A four-state model of the kinetic energy of FSiCl, bounded by hand

FSiCl lies in the yz plane, with z pointing from Si to Cl and F on the +y side. It has F–Si = 1.63 Å, Si–Cl = 2.11 Å and ∠FSiCl = 101°. Take the Coulomb Hamiltonian Ĥ of 8 electrons (32 more are frozen) in 7 orbitals: 14a′² 4a″² 15a′² 16a′² of Hartree–Fock (RHF) in cc-pVDZ, and the span of their 3 most occupied MP2 natural virtuals. A is the kinetic energy, ½Σp² over the 8 active electrons (in Eh).

Keep only the RHF determinant Φ and the normalized parts 16a′² → 5a″² of ĤΦ, 4a″ → 5a″ of AΦ and 14a′ 15a′ → 17a′ 18a′ of ĤΦ. In that order, rounding defines a finite model. With rows separated by semicolons, the energy above Φ's, in 0.01 Eh, is
H = [0, 5, 0, 10; 5, 60, 0, 0; 0, 0, 43, 0; 10, 0, 0, 147],
and A = 16.7327 + 0.01B, with
B = [0, 0, 119, 0; 0, 20, 0, 0; 119, 0, −21, 0; 0, 0, 0, 41].
Enclose ⟨B⟩ in the lowest eigenvector ψ of H, whose eigenvalue is E₀. Bounds are rounded outwards.

The bounds on s² and 2sΔ, and the second proof's energy U, are rounded up before they are used. Widths and the percentage come from the printed numbers.

Without its first row and column, H has Gershgorin discs that start at 60, 43 and 147. By interlacing, its second eigenvalue is at least β = 43. The discs of B give −140 ≤ B ≤ 119. A trial vector with mean energy U and variance σ² is within an angle of ψ whose sine s obeys s² ≤ σ²/(σ² + (β − U)²). If B has mean b and variance Δ² in it, splitting ψ along and across it gives b − 2sΔ − s²(b + 140) ≤ ⟨B⟩ ≤ b + 2sΔ + s²(119 − b).

Φ itself has U = b = 0, σ² = 5² + 10² = 125 and Δ² = 119² = 14161. So s² ≤ 125/(125 + 43²) ≈ 0.0634, 2sΔ ≤ 60.0, and ⟨B⟩ lies in [−69, 68].

First-order perturbation theory gives (1, −5/60, 0/43, −10/147), and 20 times that rounds to v = (20, −2, 0, −1). Then v·v = 405, Hv = (−20, −20, 0, 53) and Bv = (0, −40, 2380, −41), so U = −413/405 ≈ −1.01975, σ² = 3609/405 − U² ≈ 7.8712, b = 121/405 ≈ 0.299 and Δ² = 5667681/405 − b² ≈ 13990. So s² ≤ 7.8712/(7.8712 + 44.02²) ≈ 0.00405, 2sΔ ≤ 15.1, and ⟨B⟩ lies in [−16, 16].

Correcting each entry but the first by its residual over H_ii − U gives (20, −2 + 22/61, 0/44, −1 − 52/148), and 5 times that rounds to v = (100, −8, 0, −7). Then v·v = 10113, Hv = (−110, 20, 0, −29) and Bv = (0, −160, 11900, −287), so U = −10957/10113 ≈ −1.083457, σ² = 13341/10113 − U² ≈ 0.14531, b = 3289/10113 ≈ 0.325 and Δ² = 141717969/10113 − b² ≈ 14010. So s² ≤ 0.14531/(0.14531 + 44.083²) ≈ 7.48×10⁻⁵, 2sΔ ≤ 2.05, and ⟨B⟩ lies in [−1.8, 2.4].

A second proof needs no gap. If H + λB − L is positive, its mean in ψ gives λ⟨B⟩ ≥ L − E₀ ≥ L − U, with U = −1.0834 from the last v. Each L is just under the lowest eigenvalue of H + λB, found numerically, at the best of 12 round λ of each sign. For λ = 0.002 and L = −1.0853 that matrix is [1.0853, 5, 0.238, 10; 5, 61.1253, 0, 0; 0.238, 0, 44.0433, 0; 10, 0, 0, 148.1673]. Eliminating from the last row up, exactly but shown rounded, leaves [0.41039, 5, 0.238; 5, 61.1253, 0; 0.238, 0, 44.0433], then [0.4091, 5; 5, 61.1253], and finally 0.4091 − 5²/61.1253 ≈ 0.0001. All pivots are positive, so ⟨B⟩ ≥ (−1.0853 + 1.0834)/0.002 = −0.95.

For λ = −0.002 and L = −1.0865 that matrix is [1.0865, 5, −0.238, 10; 5, 61.0465, 0, 0; −0.238, 0, 44.1285, 0; 10, 0, 0, 148.0045]. Eliminating from the last row up, exactly but shown rounded, leaves [0.41084, 5, −0.238; 5, 61.0465, 0; −0.238, 0, 44.1285], then [0.40956, 5; 5, 61.0465], and finally 0.40956 − 5²/61.0465 ≈ 4×10⁻⁵. All pivots are positive, so ⟨B⟩ ≤ (−1.0865 + 1.0834)/(−0.002) = 1.55.

The second proof's interval is 1.7 times narrower than the first proof's best. Together they put ⟨B⟩ in [−0.95, 1.55], and this model's ⟨A⟩ in [16.7232, 16.7482] Eh. Diagonalization (uncertified) gives E₀ = −1.0846, a second eigenvalue of 43.0 against β = 43, and ⟨B⟩ = 0.317, of whose size the width is 789%. With all ¹A′ states of these orbitals, ⟨A⟩ would be 16.686; the bounds cover neither the truncation nor the rounding.